Exactly solvable pieces for the SU(3) Heisenberg model on a bond-depleted square lattice, J = (1, 1, 1, 1)

SU(3) spins, each with three colours, sit on an infinite square lattice with 1/8 of its bonds removed. Its 2D cell has eight sites (A1 to A4, B1 to B4), and A2(−1,0) is A2 shifted by (−1,0) cells. Each cell's 14 bonds form four symmetry classes:
class 1, J₁ = 1: A1–B1, A2–B3, A3–B2, A4–B4 (making dimers)
class 2, J₂ = 1: A1–A2, A1–A2(−1,0), A3–A4, A3–A4(−1,0) (making chains)
class 3, J₃ = 1: A1–B1(−1,0), A2–B3(−1,0), A3–B2(1,0), A4–B4(1,0) (making dimers)
class 4, J₄ = 1: B1–B2, B3–B4(0,1) (making dimers)
H = Σ J Pᵢⱼ counts each bond once, and Pᵢⱼ swaps two sites' colours. Bound the ground-state energy per site, e.

Let pₖ be the mean of ⟨P⟩ over class k. The classes have 1/2, 1/2, 1/2 and 1/4 bonds per site, so e = (1/2)p₁ + (1/2)p₂ + (1/2)p₃ + (1/4)p₄. An operator inequality on a small piece, averaged over its symmetry copies, constrains p₁, p₂, p₃ and p₄ in any state. Minimizing e under such constraints gives a lower bound. A piece's sites are numbered as listed. The sum C of all swaps within a set equals Σ (column − row) over the boxes of its Young diagram, which has at most three rows, and subsets' diagrams combine by the Littlewood–Richardson rule. Diagrams are given by row lengths, in the order of the C terms.

Single bonds allow −1 ≤ p₁, p₂, p₃, p₄ ≤ 1, so e ≥ −7/4, with the optimum p = (−1, −1, −1, −1).

Stars.
(a) On the three-arm star {B1, A1, B2, A1(1,0)}, P₁₂+P₁₃+P₁₄ = C(1…4) − C(2…4) has minimum −2, at [2,1,1] [2,1] (C = −2, 0), and next −1, at [3,1] [3] (C = 2, 3). Its bonds 1–2 (class 1), 1–4 (class 3) and 1–3 (class 4) give p₁ + p₃ + p₄ ≥ −2, which the last optimum's −3 violates.
(b) On the four-arm star {A1, A2, B1, A2(−1,0), B1(−1,0)}, P₁₂+P₁₃+P₁₄+P₁₅ = C(1…5) − C(2…5) has minimum −2, at [2,2,1] [2,2] (C = −2, 0) and [3,1,1] [3,1] (C = 0, 2), and next −1, at [4,1] [4] (C = 5, 6). Its bonds 1–3 (class 1), 1–2, 1–4 (class 2) and 1–5 (class 3) give p₁ + 2p₂ + p₃ ≥ −2, which the last optimum's −4 violates.
By (a) and (b), e = (1/4)(p₁ + p₃ + p₄) + (1/4)(p₁ + 2p₂ + p₃) ≥ −1/2 − 1/2 = −1, now at p = (−1, 0, −1, 0).

Complete multipartite pieces.
(c) On the square {A1, A1(1,0), A2, B1} (opposite corners first), P₁₃+P₁₄+P₂₃+P₂₄ = C(1…4) − C(3,4) − C(1,2) has minimum −2, at [2,1,1] [2] [1,1] (C = −2, 1, −1) and [2,2] [2] [2] (C = 0, 1, 1), up to swapping like groups of sites, and next 0, for example at [2,1,1] [1,1] [1,1] (C = −2, −1, −1). Its bonds 1–4 (class 1), 1–3, 2–3 (class 2) and 2–4 (class 3) give p₁ + 2p₂ + p₃ ≥ −2, which the last optimum's −2 just meets.
They gain nothing, as p = (−1, 0, −1, 0) still satisfies the one inequality kept for these pieces.

Trial states give upper bounds.
A group of n sites, antisymmetrized in n colours, has P = −1 inside. Between groups of n and m sites with s colours in common, ⟨P⟩ = s/(nm).
Colour {A1, B1(−1,0)} with 1,2, {A2, A1(1,0)} with 1,3, {A3, B2(1,0)} with 1,3, {A4, A3(1,0)} with 2,3, {B1, B2} with 1,2, {B3, A2(1,0)} with 2,3, {B4, B3(0,−1)} with 1,2 and {A4(0,1), B4(0,1)} with 1,2, and repeat by (2,0) and (1,−1). Then p₁ = (−1 + 6 × 1/4 + 1/2)/8 = 1/8, p₂ = (2 × (−1) + 6 × 1/4)/8 = −1/16, p₃ = (3 × (−1) + 4 × 1/4 + 1/2)/8 = −3/16 and p₄ = (2 × (−1) + 2 × 1/4)/4 = −3/8, so e ≤ −5/32 = −0.15625.
Colour {A1, A2, A1(1,0)} with 1,2,3, {A3, B1, B2} with 1,2,3, {A4, B4, A4(−1,0)} with 1,2,3, {B3, A2(1,0), B3(1,0)} with 1,2,3, {A3(1,0), B1(1,0), B2(1,0)} with 1,2,3 and {B4(1,0)} with 1, and repeat by (2,0) and (0,1). Then p₁ = (4 × (−1) + 4 × 1/3)/8 = −1/3, p₂ = (2 × (−1) + 6 × 1/3)/8 = 0, p₃ = (2 × (−1) + 6 × 1/3)/8 = 0 and p₄ = (2 × (−1) + 2 × 1/3)/4 = −1/3, so e ≤ −1/4 = −0.25.
Random colours have e = 7/12, and the second state gains 5/6 on that.

Each row keeps the pieces above it, except in the last column. Gaps run from the exact fractions above to the −1/4 of the second state, relative to that gain.
pieces added | inequalities kept for these pieces (the strongest for each left side) | e ≥ | gap | e ≥ from these and single bonds
single bonds | 8 | −1.7500 | 180% | −1.7500
stars | 11 | −1.0000 | 90% | −1.0000
complete multipartite pieces | 1 | −1.0000 | 90% | −1.2500
The last column also rests on:
  for complete multipartite pieces, e = (1/4)p₁ + (1/4)p₃ + (1/4)p₄ + (1/4)(p₁ + 2p₂ + p₃) ≥ −1/4 − 1/4 − 1/4 − 1/2 = −5/4
Of the inequalities kept in all rows together, nine aren't printed above, as no bound in the table needs them.

So −1.0000 ≤ e ≤ −0.2500. The second state leaves slack 4/3 in (a) and 5/3 in (b). Multiplied by 1/4 and 1/4, that is 44% and 56% of the gap of 3/4.

With unweighted pieces alone, the bound depends on the number of colours as follows:
colours | inequalities that decide | e ≥
2 | p₁ + p₃ + p₄ ≥ −1 (three-arm star); p₁ + 2p₂ + p₃ ≥ −1 (four-arm star) | −1/2
3 | p₁ + p₃ + p₄ ≥ −2 (three-arm star); p₁ + 2p₂ + p₃ ≥ −2 (four-arm star) | −1
4 | p₁ ≥ −1 (bond); p₃ ≥ −1 (bond); p₄ ≥ −1 (bond); p₁ + 2p₂ + p₃ ≥ −3 (four-arm star) | −3/2
5, 6 or 8 | p₁ ≥ −1 (bond); p₂ ≥ −1 (bond); p₃ ≥ −1 (bond); p₄ ≥ −1 (bond) | −7/4